A wire network of six cells at flux 3/8 per square

· 1 1 · ·
2 2 2 3 ·
2 2 2 4 4
5 2 2 · ·
6 · · · ·

Equal digits mark the unit squares of one cell, and thin wires follow the cells' outlines. With f = 3/8 flux quanta per square, bound the lowest eigenvalue λ of (−i d/ds − a)², where a is the vector potential along a wire and junctions are Kirchhoff. In a superconductor, λ sets the Little–Parks shift of Tc.

Bounds are rounded outwards (lower ones down, upper ones up). Percentages come from the printed bounds.

From the picture's lower left corner, the junctions are at A(1, 4), B(3, 4), C(3, 3), D(4, 3), E(0, 2), F(3, 2), G(0, 1), H(1, 1). A ring of length P whose flux is δ from an integer costs at least (2πδ/P)². Share out each wire's kinetic energy among rings:

cells enclosed | wires | P | flux | level | share | share×level ≥
1 | AB AB′ | 6 | 3/4 | π²/144 | 1/2 | 0.0342
3 | BC BD CD | 4 | 3/8 | 9π²/256 | 1/4 | 0.0867
4 | CD CF DF | 6 | 3/4 | π²/144 | 1/2 | 0.0342
5 | EG EH GH | 4 | 3/8 | 9π²/256 | 1/4 | 0.0867
6 | GH GH′ | 4 | 3/8 | 9π²/256 | 1/4 | 0.0867
2, 5 | AB AE BC CF EG FH GH | 12 | 27/8 | π²/256 | 1/4 | 0.0096
1, 2, 4 | AB′ AE BC CD DF EH FH | 18 | 9/2 | π²/324 | 1/4 | 0.0076
1, 2, 5, 6 | AB′ AE BC CF EG FH GH′ | 16 | 9/2 | π²/256 | 1/4 | 0.0096
2, 3, 4, 5 | AB AE BD DF EG FH GH | 16 | 9/2 | π²/256 | 1/4 | 0.0096

No wire's shares may exceed 1 in all, and each wire collects share×level from every ring through it. The phase θ is for later.

wire | cells beside it | ℓ | θ = 2πf∫x dy | share used | cost per probability
AB | 1, 2 | 2 | 0 | 1 | 0.0342 + 0.0096 + 0.0096 = 0.0534
AB′ | 1 | 4 | −3π/2 | 1 | 0.0342 + 0.0076 + 0.0096 = 0.0514
AE | 2 | 3 | 0 | 1 | 0.0096 + 0.0076 + 0.0096 + 0.0096 = 0.0364
BC | 2, 3 | 1 | −9π/4 | 1 | 0.0867 + 0.0096 + 0.0076 + 0.0096 = 0.1135
BD | 3 | 2 | −3π | 1/2 | 0.0867 + 0.0096 = 0.0963
CD | 3, 4 | 1 | 0 | 1 | 0.0867 + 0.0342 + 0.0076 = 0.1285
CF | 2, 4 | 1 | −9π/4 | 1 | 0.0342 + 0.0096 + 0.0096 = 0.0534
DF | 4 | 4 | −15π/4 | 1 | 0.0342 + 0.0076 + 0.0096 = 0.0514
EG | 5 | 1 | 0 | 1 | 0.0867 + 0.0096 + 0.0096 + 0.0096 = 0.1155
EH | 2, 5 | 2 | −3π/4 | 1/2 | 0.0867 + 0.0076 = 0.0943
FH | 2 | 3 | −9π/4 | 1 | 0.0096 + 0.0076 + 0.0096 + 0.0096 = 0.0364
GH | 5, 6 | 1 | 0 | 1 | 0.0867 + 0.0867 + 0.0096 + 0.0096 = 0.1926
GH′ | 6 | 3 | 3π/4 | 1/2 | 0.0867 + 0.0096 = 0.0963

The cheapest wire bounds the whole, so λ ≥ 0.0364, set by AE and FH. From above, London's trial state has constant modulus. If its phase winds (1, 3, 0, 1, 0, 0) times around the cells, its loop currents 2πj obey Kirchhoff's equations, with lengths as resistances and winding − flux as the source:

6j₁ − 2j₂ = 1 − 3/4
−2j₁ + 12j₂ − j₃ − j₄ − 2j₅ = 3 − 3
−j₂ + 4j₃ − j₄ = −3/8
−j₂ − j₃ + 6j₄ = 1 − 3/4
−2j₂ + 4j₅ − j₆ = −3/8
−j₅ + 4j₆ = −3/8

Thus j ≈ (0.03392, −0.02324, −0.09403, 0.02212, −0.13739, −0.12810), and Σj×(right side) ≈ 0.14883. Times 4π², over the total length 28, this gives λ ≤ 0.2099. The windings (1, 3, 0, 1, 0, 1) give the next-lowest value, 0.2272.

Solving on each wire gives an exact count. The levels below k² number Σ⌊kℓ/π⌋ plus the negative pivots of the Hermitian matrix with diagonal Σ cot kℓ and off-diagonals −Σexp(iθ)/sin kℓ.

Here every kℓ is below π, so only the pivots count.

k | pivots, A to H | count
0.3486 | 1.95, 3.55, 5.84, 2.60, 3.27, 0.643, 2.76, 0.017 | 0
0.3487 | 1.95, 3.54, 5.83, 2.60, 3.26, 0.640, 2.75, −0.017 | 1

The count gives 0.121521 ≤ λ ≤ 0.121592. The rings reach 30% of that upper bound, and London's exceeds it by 73%.

The three methods at this and other fields:

flux f | rings' bound, best shares | λ | London's bound | windings
1/12 | 0.0159 | 0.0274 to 0.0275 | 0.0279 | (0, 1, 0, 0, 0, 0)
1/6 | 0.0490 | 0.101 to 0.102 | 0.112 | (0, 2, 0, 0, 0, 0)
1/4 | 0.0485 | 0.161 to 0.162 | 0.187 | (1, 2, 0, 1, 0, 0)
1/3 | 0.0270 | 0.144 to 0.145 | 0.191 | (1, 3, 0, 1, 0, 0)
3/8 | 0.0377 | 0.121521 to 0.121592 | 0.210 | (1, 3, 0, 1, 0, 0)
5/12 | 0.0293 | 0.115 to 0.116 | 0.219 | (1, 3, 0, 1, 1, 0)
1/2 | 0.0270 | 0.107 to 0.108 | 0.234 | (1, 4, 0, 1, 1, 0)